Barta bounds for the 8hφ level of NC¹²⁺ at R = 4

An electron in ℝ³ has H = −½Δ − 7/r_A − 6/r_B in atomic units, with A and B fixed 4 apart. With ξ = (r_A+r_B)/4 and η = (r_B−r_A)/4, 8hφ is ρ³e^(3iφ)f(ξ)g(η), in cylindrical ρ and φ, where f has 2 nodes and g has 2 nodes. We enclose its energy E without any integral.

Bounds are rounded outwards (lower ones down, upper ones up). Gaps come from the printed bounds.

For E = −(1/8)p², 2r_Ar_B(H−E) acts on fg as the sum of
X = −(ξ²−1)∂² − 8ξ∂ + p²(ξ²−1) − 52ξ and Y = −(1−η²)∂² + 8η∂ + p²(1−η²) − 4η.
X's third eigenvalue α and Y's third β grow with p and cancel at 8hφ, so α + β ≥ 0 at some p proves E ≥ −(1/8)p². Barta's inequality, applied between the nodes, keeps them within the ranges of Xf/f and Yg/g for trial functions with the right numbers of nodes. These ratios have poles unless Xf and Yg vanish at the nodes.

From below, take p = 3.1715, t = (ξ−1)/(ξ+1) in [0,1), and f = (ξ+1)^(4.1981) e^(−3.1715ξ)h(t). Then Xf/f has the term (6.343×8.1981 − 52)ξ ≥ 0.0005483, and the rest is −43.4209 − 30.2183t − [t(1−t)²h″ + (4 − 6.2898t − 10.3962t²)h′]/h. Put h = (t−0.28977)(t−0.48443)exp(∫v dt) with v ≈ 0.7336 − 0.2024t, which makes Xf vanish at 0.28977 and 0.48443. That makes the rest
−24.2941 − 1.2936t + 3.0817t² − 2.2651t³ + 0.3789t⁴ − 0.0410t⁵,
whose turning and end values are −24.2941 at t = 0, −24.4630 at 0.31, −24.3745 at 0.79 and −24.4332 at 1. Adding the ξ term's 0.0005483, α ≥ −24.463.
Put g = (η+0.2936)(η−0.4228)exp(∫v dη) with v = ℓ + (η+0.2936)(η−0.4228)(−0.0421), where ℓ ≈ 0.3372 + 0.7716η has the least degree that makes Yg vanish at −0.2936 and 0.4228. Then Yg/g = 10.0584 − 4η − 10.0584η² − (1−η²)(0.8943 + 0.4480η + 0.5750η² − 0.0654η³ + 0.0018η⁴) + 8η(0.3425 + 0.7770η − 0.0421η²) − (−15.3988 − 1.7167η − 3.0973η² + 0.1684η³), the last bracket coming from differentiating the factor (η+0.2936)(η−0.4228). That is
24.5629 + 0.0083η − 0.4255η² + 0.0082η³ + 0.5732η⁴ − 0.0654η⁵ + 0.0018η⁶,
whose turning and end values are 24.7612 at η = −1, 24.4824 at −0.59, 24.5629 at 0.01, 24.4852 at 0.63 and 24.6634 at 1. So β ≥ 24.482, α + β ≥ 0.019, and E ≥ −(1/8)(3.1715)² ≥ −1.2574. Here and below, coefficients are shown rounded, but each step and value uses the exact ones.

From above, take p = 3.165, and f = (ξ+1)^(4.214) e^(−3.165ξ)h(t). Then Xf/f has the term (6.33×8.214 − 52)ξ ≤ −0.00538, and the rest is −43.5306 − 30.3998t − [t(1−t)²h″ + (4 − 6.232t − 10.428t²)h′]/h. Put h = (t−0.2911)(t−0.4856)exp(∫v dt) with v ≈ 0.7691 − 0.2698t, which makes Xf vanish at 0.2911 and 0.4856. That makes the rest
−24.6289 − 0.6210t + 2.5821t² − 2.9587t³ + 0.5606t⁴ − 0.0728t⁵,
whose turning and end values are −24.6289 at t = 0, −24.6740 at 0.17, −24.6310 at 0.50 and −25.1388 at 1. Adding the ξ term's −0.00538, α ≤ −24.634.
Put g = (η+0.293)(η−0.422)exp(∫v dη) with v = ℓ + (η+0.293)(η−0.422)(−0.037), where ℓ ≈ 0.3373 + 0.7533η has the least degree that makes Yg vanish at −0.293 and 0.422. Then Yg/g = 10.0172 − 4η − 10.0172η² − (1−η²)(0.8749 + 0.4442η + 0.5494η² − 0.0561η³ + 0.0014η⁴) + 8η(0.3418 + 0.7581η − 0.037η²) − (−15.4620 − 1.6913η − 3.0227η² + 0.148η³)
= 24.6043 − 0.0183η − 0.6045η² + 0.0563η³ + 0.5480η⁴ − 0.0561η⁵ + 0.0014η⁶,
whose turning and end values are 24.5672 at η = −1, 24.4409 at −0.74, 24.6044 at −0.02, 24.4346 at 0.75 and 24.5311 at 1. So β ≤ 24.605, α + β ≤ −0.029, and E ≤ −(1/8)(3.165)² ≤ −1.2521.

At p = 3.1715, α's floor −24.463 becomes −27.85 with the node 0.28977 at 0.27977, −63.33 with the node 0.28977 at 0.29977, −83.79 with the node 0.48443 at 0.47443 and −28.72 with the node 0.48443 at 0.49443. At p = 3.1715, β's floor 24.482 becomes 22.11 with the node −0.2936 at −0.3436, 17.69 with the node −0.2936 at −0.2436, 16.63 with the node 0.4228 at 0.3728, 21.61 with the node 0.4228 at 0.4728 and 24.41 without the coefficient −0.0421. Without (ξ+1)^(4.1981), Xf/f would fall like −26.628ξ and give no bound.

Tuning p, the nodes and the polynomials in the two exponents, of the listed degrees in t and η, gives these bounds on E. It starts from a fit to the finite-difference results below. The slack is how far the floors lie under α and β at the true p.
degrees | lower | upper | gap/(−E) | slack under α, β | time
2, 2 | −1.2578 | −1.2520 | 0.46% | 0.04, 0.09 | 0.2 s
2, 3 | −1.2569 | −1.2532 | 0.29% | 0.04, 0.04 | 0.1 s
3, 4 | −1.25560 | −1.25532 | 0.022% | 0.0007, 0.005 | 0.2 s
3, 5 | −1.25554 | −1.25537 | 0.014% | 0.0007, 0.002 | 0.2 s
4, 6 | −1.2554914 | −1.2554821 | 0.00074% | 0.0002, 8×10⁻⁵ | 0.3 s
5, 8 | −1.25548700 | −1.25548627 | 5.8×10⁻⁵% | 4×10⁻⁶, 4×10⁻⁶ | 0.3 s

Finite differences, uncertified, give E ≈ −1.25549 and α = −β ≈ −24.51, with f vanishing at t ≈ 0.290 and 0.485 and g vanishing at η ≈ −0.294 and 0.423.